Weighted clusters for the spin-1 bilinear-biquadratic model on a six-coordinated trigonal net, J = (1, 0.4), b = 1.5

Spins 1 sit on an infinite six-coordinated trigonal net. Its 3D cell has six sites (A1 to A6), and A2(0,1,1) is A2 shifted by (0,1,1) cells. Each cell's 18 bonds form two symmetry classes:
class 1, J₁ = 1: A1–A2, A1–A2(0,1,1), A1–A3(−1,−1,1), A1–A3(0,−1,2), A2–A3, A2–A3(1,−1,0), A4–A5, A4–A5(−1,0,−1), A4–A6(0,0,−1), A4–A6(−1,1,−1), A5–A6(−1,−1,0), A5–A6(−1,0,1) (making separate nets)
class 2, J₂ = 0.4: A1–A5, A1–A5(0,0,1), A2–A6, A2–A6(0,−1,0), A3–A4, A3–A4(1,0,0) (making chains)
H = Σ J [Sᵢ·Sⱼ + b (Sᵢ·Sⱼ)²] counts each bond once, with b = 1.5 and ħ = 1. Bound the ground-state energy per site, e.

Bounds are rounded outwards (lower ones down, upper ones up). Gaps and percentages come from the printed numbers.

Let c₁, c₂ be the means of ⟨S·S⟩ over each class and q₁, q₂ those of ⟨(S·S)²⟩ over each class. Then e = 2c₁ + 0.4 c₂ + 3q₁ + 0.6 q₂. One bond has S·S = −2, −1, 1 at total spin 0, 1, 2, with levels 4, 0.5, 2.5 in class 1; 1.6, 0.2, 1 in class 2. Term by term, e ≥ 2 × 0.5 + 0.2 = 1.2000.

Any state bounds e from above. These repeat a unit along the given cell vectors, perhaps with commuting or disjoint gates on top, so that interval arithmetic can evaluate them on the infinite lattice.
optimized unit | repeated by | e ≤
six unentangled spins | (1,0,0) (0,1,0) (0,0,1) | 3.6 + 10⁻⁶
two 9-site clusters | (1,0,0) (0,1,0) (0,0,3) | 3.3740
two 9-site clusters joined by six 3-site gates | (1,0,0) (0,1,2) (0,1,−1) | 3.2415

For Anderson's cluster bound, spread one cell's total couplings, 12 for c₁, 2.4 for c₂, 18 for q₁ and 3.6 for q₂, over the matching terms in a cluster, to make an operator W. Averaged over its symmetry copies, ⟨W⟩ = 6e in the ground state, so e ≥ λ/6 for its lowest eigenvalue λ. The weights can be tuned, and other terms added with weights that cancel over equivalent places, since neither changes that average. These are six of 50 clusters tried with tuned weights, each the best trade-off of bound and simplicity in its size range, except V, picked as a weaker contrast:
I, a class-1 bond with two of its ten neighbours: A1, A2, A5, A3(−1,−1,1)
II, a pentagon: A1, A2, A3, A4, A5
III, A1 with its six neighbours: A1, A5, A5(0,0,1), A2(0,1,1), A3(−1,−1,1), A2, A3(0,−1,2)
IV, a class-1 hexagon with two of its 24 neighbours: A1, A2, A3, A2(−1,1,0), A1(−1,0,−1), A3(−1,−1,1), A5, A6(−1,0,0)
V, a class-2 bond with six of its ten neighbours: A1, A5, A1(0,0,−1), A5(0,0,1), A2, A6(−1,0,1), A4(1,0,1), A3(−1,−1,1)
VI, A1 with its six neighbours and two further sites: A1, A5, A5(0,0,1), A2(0,1,1), A3(−1,−1,1), A2, A3(0,−1,2), A6(0,0,1), A4(0,−1,1)

The table has certified lower bounds on e, with the number of free weights in brackets. The gap is from a row's best bound to the best trial state's energy, relative to 1.5585, that state's depth below the infinite-temperature energy 4.8.
cluster | sites | bonds by class | equal weights | tuned weights | added pair terms | added four-site terms | gap | seconds
I | 4 | 2+1 | 1.7305 | 1.7305 (2) | none free | none free | 97% | 0.1
II | 5 | 3+2 | 1.7338 | 1.7514 (6) | none free | none free | 96% | <0.1
III | 7 | 4+2 | 2.6614 | 2.6614 (2) | none free | none free | 37% | 0.2
IV | 8 | 6+2 | 2.1164 | 2.1321 (4) | 2.1513 (8) | none free | 70% | 1
V | 8 | 4+3 | 1.7602 | 1.7641 (4) | none free | none free | 95% | 0.6
VI | 9 | 4+4 | 2.5309 | 2.6736 (4) | 2.6980 (8) | not run | 35% | 3
On VI, tuned weights close 20% of the gap from 2.5309 and added pair terms 3.4%. The 7 sites of III beat the 8 of V by 0.8973.

Number the sites of III from 1 to 7. Equal weights put 3 for c₁ on 1–4, 1–5, 1–6, 1–7; 1.2 for c₂ on 1–2, 1–3; 4.5 for q₁ on 1–4, 1–5, 1–6, 1–7; 1.8 for q₂ on 1–2, 1–3. For total Sᶻ = 0, 1, 2, 3, 4, W's lowest levels are 15.9684, 16.1958, 16.1958, 16.7847, 16.7847, and no other sector goes below the least of them. Interval Cholesky factorization proves W ≥ 15.9684, so e ≥ 2.6614.

The best lower bound is the table's entry for VI with added pair terms, whose certificate isn't printed. So 2.6980 ≤ e ≤ 3.2415, which is 0.3585 to 0.9020 below the unentangled state's 3.6.
uncertified mean | optimum of cluster VI | best trial state | difference × coefficient in e
c₁ | −0.4774 | −0.2935 | 0.3678
c₂ | −0.0642 | 0.0000 | 0.0257
q₁ | 1.0151 | 1.0529 | 0.1134
q₂ | 1.0553 | 1.1165 | 0.0367
The last column adds up to 0.5436, which differs from cluster VI's gap of 0.5435 owing to rounding.

Retuning cluster III, without added terms, at other values of b gives these bounds, beside its uncertified means:
b | e ≥ | c₁ | c₂ | q₁ | q₂
0 | −2.8498 | −1.23 | −0.98 | 2.26 | 1.98
0.5 | −0.2893 | −1.17 | −0.96 | 2.05 | 1.93
1 | 1.4452 | −0.57 | −0.14 | 1.09 | 1.17
2 | 3.8697 | −0.46 | −0.07 | 1.00 | 1.01
2.5 | 5.0751 | −0.46 | −0.09 | 1.00 | 1.01
3.5 | 7.4816 | −0.45 | −0.11 | 1.00 | 1.01
Used as a trial state at another b, the original ground state has energy e + (2q₁ + 0.4 q₂)(b − 1.5), which can't be below that row's bound. Since e ≤ 3.2415, b = 0.5 gives 2q₁ + 0.4 q₂ ≤ (−0.2893 − 3.2415)/(−1) ≤ 3.531.